Quantum free energy of scalar vibrations on the Cairo pentagonal lattice at T = 1/4

The infinite Cairo pentagonal lattice has sites A to F in each cell (r₁,r₂). The bonds are A–B, A–C, A–E(0,−1), B–C(1,0), B–D, B–F(0,−1), C–E, D–E, D–F, E–F(−1,0) and their translates, where a bare letter means cell 0. Each site has one displacement u, with mass 1. Bonds have energy ½κ(u − u′)², with κ = 1 on every bond. With ħ and Boltzmann's constant 1, bound W, the excess of the quantum over the classical free energy per mode.

Bounds are rounded outwards (lower ones down, upper ones up), and the gaps between them come from the printed numbers.

W is the mean of g = T ln(sinh y/y), y = 2√x, over the eigenvalues x = ω² of D, the matrix of force constants. As a sum of T ln(1 + x/ν²) over Matsubara frequencies ν, g(x) has derivatives of alternating sign. The absolute entries of D map the site weights (2, 3, 2, 2, 3, 2) to (14, 20, 14, 14, 20, 14), at most 7 times as much, so x ≤ 7.

Summing the squares in a row of Dᵏ gives the diagonal of D²ᵏ.
At A, C, D and F, D²: 3² + 3×1² = 12; D⁴: 12² + 2×7² + 6² + 8×1² = 286; D⁶: 56² + 2×43² + 32² + 2×10² + 6×9² + 12×1² = 8556.
At B and E, D²: 4² + 4×1² = 20; D⁴: 20² + 4×7² + 8×1² = 604; D⁶: 108² + 4×43² + 4×10² + 4×9² + 12×1² = 19796; D⁸: 604² + 4×256² + 4×76² + 4×61² + 4×13² + 8×12² + 4×2² + 12×1² = 666804.

For k = 0, 1, …, the moments mₖ = ⟨xᵏ⟩ begin 1, 10/3, 44/3, 220/3, 392, 6520/3, 36908/3, 70512. The means of (7 − x)xᵏ begin 11/3, 26/3, 88/3, 364/3, 1712/3, 8732/3.

A Gauss, Radau or Lobatto rule replaces the spectrum by a few weighted nodes with the same moments up to order K, fixing none, one or both ends of x's range as nodes. The others are the roots of a polynomial that is orthogonal under the weight which vanishes at those ends. The rule integrates a Hermite interpolant of g, whose remainder has one sign, so rules with a node at 0 give lower bounds and the others upper bounds.
K = 1: Lobatto gives (11/21) g(0) + (10/21) g(7), so W ≥ 0.349.
   Gauss gives g(10/3), so W ≤ 0.416.
K = 2: Radau gives (8/33) g(0) + (25/33) g(22/5), so W ≥ 0.391.
   Radau gives (121/153) g(26/11) + (32/153) g(7) ≈ 0.2484 + 0.1533, so W ≤ 0.402.
K = 3: Lobatto gives (73/462) g(0) + 0.7083 g(44/13) + (44/329) g(7) ≈ 0 + 0.2980 + 0.0980, so W ≥ 0.3960.
   Gauss, from the roots of 8x² − 55x + 66, gives 0.52758 g((55 − √913)/16) + 0.47242 g((55 + √913)/16) ≈ 0.11569 + 0.28262, so W ≤ 0.3984.
K = 4: Radau, from the roots of 33x² − 260x + 418, gives (53/627) g(0) + 0.538580 g(2.25056) + 0.3769 g(5.628) ≈ 0 + 0.16238 + 0.23504, so W ≥ 0.39742.
   Radau, from the roots of 73x² − 429x + 430, gives 0.4319 g(1.282) + 0.49774 g(4.5947) + (53/753) g(7) ≈ 0.08024 + 0.26606 + 0.05160, so W ≤ 0.39790.
K = 5: Lobatto, from the roots of 43x² − 312x + 454, gives (111/1589) g(0) + 0.496544 g(2.01435) + 0.399244 g(5.24147) + (272/7917) g(7) ≈ 0 + 0.136386 + 0.235968 + 0.025185, so W ≥ 0.39753.
   Gauss, from the roots of 53x³ − 500x² + 1238x − 680, gives 0.233412 g(0.768213) + 0.44147 g(2.8933) + 0.325116 g(5.77248) ≈ 0.027311 + 0.163712 + 0.206634, so W ≤ 0.39766.
K = 6: Radau, from the roots of 340x³ − 3583x² + 10900x − 9118, gives (201/4559) g(0) + 0.3111972 g(1.382008) + 0.3417355 g(3.331406) + 0.3029787 g(5.824821) ≈ 0 + 0.0617725 + 0.1419707 + 0.1938693, so W ≥ 0.397612.
   Radau, from the roots of 185x³ − 1653x² + 3779x − 1830, gives 0.19819 g(0.66148) + 0.445926 g(2.66741) + 0.3432704 g(5.606240) + 0.012616 g(7) ≈ 0.020193 + 0.154752 + 0.213445 + 0.009248, so W ≤ 0.397638.

Gaps are relative to the last row's midpoint, W ≈ 0.398, and K = 9 is skipped.
K | W ≥ | W ≤ | gap/W
6 | 0.397612 | 0.397638 | 0.0065%
7 | 0.3976188 | 0.3976256 | 0.0017%
8 | 0.3976222 | 0.3976240 | 0.00045%
10 | 0.39762301 | 0.39762315 | 3.5×10⁻⁵%
These rules and 20 exact moments took 0.09 s. The Wigner–Kirkwood series begins 5/9 − 44/135 + 704/1701 − 448/675 ≈ −0.02020, with growing terms from the second on. At K = 8, knowing only x ≤ 14 gives W ≤ 0.3976247, and having no ceiling W ≤ 0.3976256, which multiply the gap by 1.4 and 1.9.

Doubling the mass of every F changes the moments to 1, 37/12, 313/24, 3037/48, 31537/96, …, and K = 10 then gives 0.37139725 ≤ W′ ≤ 0.37139739. The reduced isotopic partition-function ratio r per F has ln r = 6(W − W′)/T, so 0.6294148 ≤ ln r ≤ 0.6294216, where Bigeleisen and Mayer's first-order formula gives 1.00.